Two-dimensional H in a strip of width 0.56 and in an electric field of 50: a lower bound from the local energy, built term by term

An electron moves in the xz plane at distance r from a nucleus of charge 1 fixed at the origin. An electric field of 50 is parallel to z. A hard wall confines it to −0.06 ≤ z ≤ 0.5. E is the ground-state energy. In atomic units
  H = −∇²/2 + V, with V = 50z − 1/r.
A large variational calculation gives E ≈ 23.2948 (computed). The task is to prove a lower bound without a basis set.

The configurations are |z| ≤ r with −0.06 ≤ z ≤ 0.5. The lowest state is unique and has no nodes, so it is a function of r and z. With Δ = ∇²,
  |∇r|² = 1, |∇z|² = 1, ∇r·∇z = z/r, Δr = 1/r, Δz = 0.

The local energy of φ = exp(−S) is
  W = Hφ/φ = V + ΔS/2 − |∇S|²/2.
For any state ψ of this form, integration by parts gives ⟨ψ|H − W|ψ⟩ = ∫|∇ψ − ψ∇φ/φ|²/2 ≥ 0, so E ≥ inf W (Barta's inequality). Here S must be finite inside the region. It may have cusps, but no kink across a line, which would add a delta function to W. W is concave in the coefficients of S, so optimizing them is a convex problem with one constraint for each configuration, and only a few constraints are active. Adding a multiple of f to S changes W at the rate Δf/2 − ∇S·∇f. It can raise the best bound by at most its coefficient times the sum of these rates, weighted by the active constraints' Lagrange multipliers. Limits are for ε → 0⁺. Where W diverges, the constraint is that its leading coefficient is not negative, and the rates are those of that coefficient. The rates use the printed coefficients. Multipliers and optimized values are only computed. The multipliers add up to 1, apart from those where W diverges, and negligible ones are left out. “Proved” means that W ≥ the bound, with its denominators cleared, was verified rigorously for all configurations by Bernstein subdivision. Proved bounds are rounded down, and the gaps and their percentages come from the bounds and E as printed.

Start with S = αr + βz + γ ln(0.06 + z) + δ ln(0.5 − z), for which
  W = (α − 2)/(2r) − α²/2 + 50z − δ/(2(0.5 − z)²) − γ/(2(0.06 + z)²) − (β − δ/(0.5 − z) + γ/(0.06 + z))²/2 − αz(β − δ/(0.5 − z) + γ/(0.06 + z))/r.
With δ = −0.94, γ = −0.96, β = 0.6 and α = 2.06, E ≥ 19.2 is proved, which leaves a gap of 4.1 to the computed E.
At the optimum, the active constraints are:
  (1) r = 1/ε + 0.143, z = 0.143 (far away, at 90° to +z): multiplier 0.62
  (2) r = 0.29, z = 0.29 (along +z): multiplier 0.25
  (3) r = 0.414, z = 0.414 (along +z): multiplier 0.07
  (4) r = 0.008, z = −0.008 (along −z): multiplier 0.06
Constraint (1) lies on r = 1/ε + z, where
  W → −α²/2 + 50z − 2δ/(1 − 2z)² − γ/(2(0.06 + z)²) − (β − 2δ/(1 − 2z) + γ/(0.06 + z))²/2.

Each new term comes from a scan of simple ones, with constants sized from the variational wave function. Every candidate in turn is added, with all the coefficients roughly optimized, and one is picked by how much of the gap it closes, with a penalty for a long Δf. The other candidates shown are sampled afterwards, favouring those that gain, but leaving out any that beat it or nearly tie. Pairs of the candidates shown are tried too, though some may be skipped. A pair is kept only if it looks clearly better than those tried that include the term picked and have no tiny coefficient. The search also tries dropping a term that it added earlier, or changing any constant in it. These tries are reported only when they are adopted.

Round 1. About 60 candidates are tried for a term ηf, including these:
  f = rz, Δf = 3z/r. It makes ε²W → −η²/2 at r = 1/ε, z = 0, so η = 0.
  f = r²/(1 + r), Δf = 4/(1 + r) − 5r/(1 + r)² + 2r²/(1 + r)³.
  f = z/(0.1 + r)², Δf = 6z/(0.1 + r)⁴ − 6z/(r(0.1 + r)³).
  f = ln(0.05 + r² − z²), Δf = 2/(0.05 + r² − z²) − 4r²/(0.05 + r² − z²)² + 4z²/(0.05 + r² − z²)².
  f = 1/(0.2 + r + z), Δf = −1/(r(0.2 + r + z)²) + 4/(0.2 + r + z)³ + 4z/(r(0.2 + r + z)³).
  f = z/(0.1 + r), Δf = 2z/(0.1 + r)³ − 3z/(r(0.1 + r)²).
  f = z⁴/(0.1 + r)², Δf = 12z²/(0.1 + r)² − 18z⁴/(r(0.1 + r)³) + 6z⁴/(0.1 + r)⁴.
With all the coefficients optimized again:
  f | rates at (1), (2), (3), (4) | weighted sum | best η | bound
  r²/(1 + r) | −2.1, −0.60, −4.8, 1.7 | −1.7 | −0.70 | 19.9
  z/(0.1 + r)² | 0, 1.1, 22, 3500 | 210 | 0.023 | 19.8
  ln(0.05 + r² − z²) | 0, 20, 20, 20 | 7.6 | 0.056 | 19.6
  1/(0.2 + r + z) | 0, 20, 24, −1600 | −89 | −0.021 | 20.4
  z/(0.1 + r) | 0, −7.9, −7.0, 280 | 14 | 0.029 | 19.7
  z⁴/(0.1 + r)² | 0, −1.2, −7.0, 0.026 | −0.79 | −0.72 | 19.7
Keep 1/(0.2 + r + z), so that S = αr + βz + γ ln(0.06 + z) + δ ln(0.5 − z) + η/(0.2 + r + z).
With η = −0.02, δ = −0.99, γ = −1, β = 0.42 and α = 1.6, E ≥ 20.3 is proved, which leaves a gap of 3.0.
At the optimum, the active constraints are:
  (1) r = 0.204, z = 0.204 (along +z): multiplier 0.609
  (2) r = 1/ε + 0.13, z = 0.13 (far away, at 90° to +z): multiplier 0.38
  (3) r = 0.013, z = −0.013 (along −z): multiplier 0.01
  (4) r = 0.488, z = 0.488 (along +z): multiplier 0.001
  (5) r = 0.06, z = ε − 0.06 (at the wall, along −z): ε²W → −γ²/2 − γ/2, multiplier 13
Constraint (1) lies on r = z, where
  W = (α − 2)/(2z) + 50z − 2δ/(1 − 2z)² − η/(2z(0.2 + 2z)²) + 4η/(0.2 + 2z)³ − γ/(2(0.06 + z)²) − (α + β − 2δ/(1 − 2z) − 2η/(0.2 + 2z)² + γ/(0.06 + z))²/2.

Round 2. About 60 candidates are tried for a term ζf, including these:
  f = z/(1 + r), Δf = 2z/(1 + r)³ − 3z/(r(1 + r)²).
  f = ln(0.2 + z²), Δf = 2/(0.2 + z²) − 4z²/(0.2 + z²)².
  f = ln(0.2 + r + z), Δf = 1/(r(0.2 + r + z)) − 2/(0.2 + r + z)² − 2z/(r(0.2 + r + z)²).
  f = z³, Δf = 6z.
  f = ln(0.2 + r − z), Δf = 1/(r(0.2 + r − z)) − 2/(0.2 + r − z)² + 2z/(r(0.2 + r − z)²).
  f = z²/(0.1 + r)², Δf = 2/(0.1 + r)² − 10z²/(r(0.1 + r)³) + 6z²/(0.1 + r)⁴.
  f = ln(0.5 + r + z), Δf = 1/(r(0.5 + r + z)) − 2/(0.5 + r + z)² − 2z/(r(0.5 + r + z)²).
With all the coefficients optimized again:
  f | rates at (1), (2), (3), (4), (5) | weighted sum | best ζ | bound
  z/(1 + r) | −2.1, 0, 21, −38, 0 | −1.1 | −2.0 | 20.94
  ln(0.2 + z²) | −0.13, 6.5, 2.3, −180, 0 | 2.2 | 1.0 | 21.27
  ln(0.2 + r + z) | −6.9, 0, 190, −140, 0 | −2.4 | −0.44 | 20.85
  z³ | 0.40, 0.50, −0.029, −58, 0 | 0.38 | 2.7 | 20.83
  ln(0.2 + r − z) | 12, 0, −51, 5.1, 0 | 6.8 | 0.039 | 20.61
  z²/(0.1 + r)² | −13, 0, −0.61, −43, 0 | −8.0 | −0.038 | 20.65
  ln(0.5 + r + z) | −3.4, 0, 77, −110, 0 | −1.4 | −0.51 | 20.74
Keep ln(0.2 + z²), so that S = αr + βz + γ ln(0.06 + z) + δ ln(0.5 − z) + η/(0.2 + r + z) + ζ ln(0.2 + z²).
With ζ = 1, η = −0.05, δ = −0.99, γ = −0.89, β = −1.63 and α = 1.1, E ≥ 21.1 is proved, which leaves a gap of 2.2.
At the optimum, the active constraints are:
  (1) r = 0.223, z = 0.223 (along +z): multiplier 0.817
  (2) r = 6, z = 0.04 (at 90° to +z): multiplier 0.15
  (3) r = 0.02, z = −0.02 (along −z): multiplier 0.03
  (4) r = 0.48, z = 0.48 (along +z): multiplier 0.003
Constraint (3) lies on r = −z, where
  W = −(α − 25η − 2)/(2z) + 50z − 2δ/(1 − 2z)² + ζ/(0.2 + z²) − 2ζz²/(0.2 + z²)² − γ/(2(0.06 + z)²) − (α − β + 2δ/(1 − 2z) − 2ζz/(0.2 + z²) − γ/(0.06 + z))²/2.

Round 3. Try other constants in the term 1/(0.2 + r + z), written as 1/(k + r + z):
  k = 0.03: 21.15
  k = 0.1: 21.78
  k = 0.5: 20.42
  k = 1: 19.98
Keep k = 0.1, so that S = αr + βz + γ ln(0.06 + z) + δ ln(0.5 − z) + η/(0.1 + r + z) + ζ ln(0.2 + z²).
With ζ = 0.9, η = −0.016, δ = −0.99, γ = −0.94, β = −1.27 and α = 1.15, E ≥ 21.74 is proved, which leaves a gap of 1.6.
At the optimum, the active constraints are:
  (1) r = 0.229, z = 0.229 (along +z): multiplier 0.806
  (2) r = 3.313, z = 0.043 (at 89° to +z): multiplier 0.16
  (3) r = 0.054, z = 0.054 (along +z): multiplier 0.02
  (4) r = 0.028, z = −0.028 (along −z): multiplier 0.01
  (5) r = 0.476, z = 0.476 (along +z): multiplier 0.004

Round 4. About 60 candidates are tried for a term κf, including these:
  f = z²/(0.5 + r), Δf = 2/(0.5 + r) − 5z²/(r(0.5 + r)²) + 2z²/(0.5 + r)³.
  f = ln(0.2 + r² − z²), Δf = 2/(0.2 + r² − z²) − 4r²/(0.2 + r² − z²)² + 4z²/(0.2 + r² − z²)².
  f = ln(0.1 + r), Δf = 1/(r(0.1 + r)) − 1/(0.1 + r)².
  f = z²/(1 + r)², Δf = 2/(1 + r)² − 10z²/(r(1 + r)³) + 6z²/(1 + r)⁴.
With all the coefficients optimized again:
  f | rates at (1), (2), (3), (4), (5) | weighted sum | best κ | bound
  z²/(0.5 + r) | −0.64, 0.44, 2.3, −1.5, −31 | −0.54 | −2.2 | 22.32
  ln(0.2 + r² − z²) | 5, −0.77, 5, 5, 5 | 4.1 | 0.26 | 22.64
  ln(0.1 + r) | −4.1, −0.31, 71, −130, −72 | −3.5 | −0.049 | 21.88
  z²/(1 + r)² | −0.38, 0.090, 1.1, −0.74, −12 | −0.33 | −4.5 | 22.47
Keep ln(0.2 + r² − z²), so that S = αr + βz + γ ln(0.06 + z) + δ ln(0.5 − z) + η/(0.1 + r + z) + ζ ln(0.2 + z²) + κ ln(0.2 + r² − z²).
With κ = 0.26, ζ = 0.87, η = −0.02, δ = −0.988, γ = −0.98, β = −0.854 and α = 0.993, E ≥ 22.61 is proved, which leaves a gap of 0.68.
At the optimum, the active constraints are:
  (1) r = 0.327, z = 0.252 (at 40° to +z): multiplier 0.652
  (2) r = 0.566, z = 0.076 (at 82° to +z): multiplier 0.25
  (3) r = 0.046, z = 0.046 (along +z): multiplier 0.08
  (4) r = 0.46, z = 0.46 (along +z): multiplier 0.01
  (5) r = 0.036, z = −0.036 (along −z): multiplier 0.008

Round 5. About 60 candidates are tried for a term νf, including these:
  f = z⁴/(1 + r), Δf = 12z²/(1 + r) − 9z⁴/(r(1 + r)²) + 2z⁴/(1 + r)³.
  f = 1/(0.5 + r − z), Δf = −1/(r(0.5 + r − z)²) + 4/(0.5 + r − z)³ − 4z/(r(0.5 + r − z)³).
  f = ln(0.5 + r² − z²), Δf = 2/(0.5 + r² − z²) − 4r²/(0.5 + r² − z²)² + 4z²/(0.5 + r² − z²)².
  f = z³/(1 + r)², Δf = 6z/(1 + r)² − 14z³/(r(1 + r)³) + 6z³/(1 + r)⁴.
  f = z²/(0.5 + r)², Δf = 2/(0.5 + r)² − 10z²/(r(0.5 + r)³) + 6z²/(0.5 + r)⁴.
  f = z²/(0.1 + r), Δf = 2/(0.1 + r) − 5z²/(r(0.1 + r)²) + 2z²/(0.1 + r)³.
  f = z/(0.1 + r)².
With all the coefficients optimized again:
  f | rates at (1), (2), (3), (4), (5) | weighted sum | best ν | bound
  z⁴/(1 + r) | 0.14, 0.028, 0.014, −5.4, −0.000036 | 0.045 | 0.58 | 22.65
  1/(0.5 + r − z) | −1.8, 6.8, −43, −4.3, 230 | −1.1 | −0.035 | 22.66
  ln(0.5 + r² − z²) | 0.70, −1.9, 2, 2, 2 | 0.18 | 0.19 | 22.66
  z³/(1 + r)² | 0.064, 0.13, 0.14, −5.6, 0.053 | 0.030 | no gain (meaning under about 1% of what is left to gain)
  z²/(0.5 + r)² | −1.1, 1.5, 3.6, −14, −7.3 | −0.25 | −0.42 | 22.72
  z²/(0.1 + r) | −1.5, 2.6, 5.0, −25, −16 | −0.31 | −0.21 | 22.70
  z/(0.1 + r)² | −3.6, 11, −570, 48, 1900 | −30 | −0.0032 | 22.70
Keep z²/(0.5 + r)², so that S = αr + βz + γ ln(0.06 + z) + δ ln(0.5 − z) + η/(0.1 + r + z) + ζ ln(0.2 + z²) + κ ln(0.2 + r² − z²) + νz²/(0.5 + r)².
With ν = −0.4, κ = 0.17, ζ = 1, η = −0.02, δ = −0.978, γ = −0.973, β = −0.953 and α = 1.097, E ≥ 22.7 is proved, which leaves a gap of 0.59.
At the optimum, the active constraints are:
  (1) r = 0.34, z = 0.24 (at 45° to +z): multiplier 0.672
  (2) r = 0.366, z = 0.065 (at 80° to +z): multiplier 0.2
  (3) r = 0.061, z = 0.054 (at 28° to +z): multiplier 0.09
  (4) r = 0.446, z = 0.446 (along +z): multiplier 0.03
  (5) r = 0.035, z = −0.035 (along −z): multiplier 0.008

Round 6. About 55 candidates are tried for a term τf, including these:
  f = z³/(0.1 + r)³, Δf = 6z/(0.1 + r)³ − 21z³/(r(0.1 + r)⁴) + 12z³/(0.1 + r)⁵.
  f = ln(0.5 + r² − z²).
  f = ln(0.2 + r − z).
  f = z/(0.05 + r²), Δf = 8r²z/(0.05 + r²)³ − 8z/(0.05 + r²)².
One more from the sample is left out, because its weighted sum of rates is unreliable.
With all the coefficients optimized again:
  f | rates at (1), (2), (3), (4), (5) | weighted sum | best τ | bound
  z³/(0.1 + r)³ | 0.45, 2.6, 15, −17, 34 | 1.9 | 0.041 | 22.76
  ln(0.5 + r² − z²) | 0.40, −0.81, 1.9, 2, 2 | 0.35 | 0.41 | 22.82
  ln(0.2 + r − z) | 0.87, −13, 32, 5.6, −270 | −1.1 | −0.046 | 22.75
  z/(0.05 + r²) | −9.4, 29, 16, 38, 780 | 8.3 | 0.0090 | 22.76
Keep ln(0.5 + r² − z²), so that S = αr + βz + γ ln(0.06 + z) + δ ln(0.5 − z) + η/(0.1 + r + z) + ζ ln(0.2 + z²) + κ ln(0.2 + r² − z²) + νz²/(0.5 + r)² + τ ln(0.5 + r² − z²).
With τ = 0.4, ν = −0.5, κ = 0.008, ζ = 0.99, η = −0.02, δ = −0.977, γ = −0.977, β = −0.877 and α = 1.113, E ≥ 22.8 is proved, which leaves a gap of 0.49.

In all, S = 1.113r − 0.877z − 0.977 ln(0.06 + z) − 0.977 ln(0.5 − z) − 0.02/(0.1 + r + z) + 0.99 ln(0.2 + z²) + 0.008 ln(0.2 + r² − z²) − 0.5z²/(0.5 + r)² + 0.4 ln(0.5 + r² − z²)
gives E ≥ 22.8. The gap is 12% of the first one. Optimized, all the terms give 22.82, and leaving out one that was added earlier would give:
  without 1/(0.1 + r + z): 20.5
  without ln(0.2 + z²): 20.7
  without ln(0.2 + r² − z²): 22.82
  without z²/(0.5 + r)²: 22.66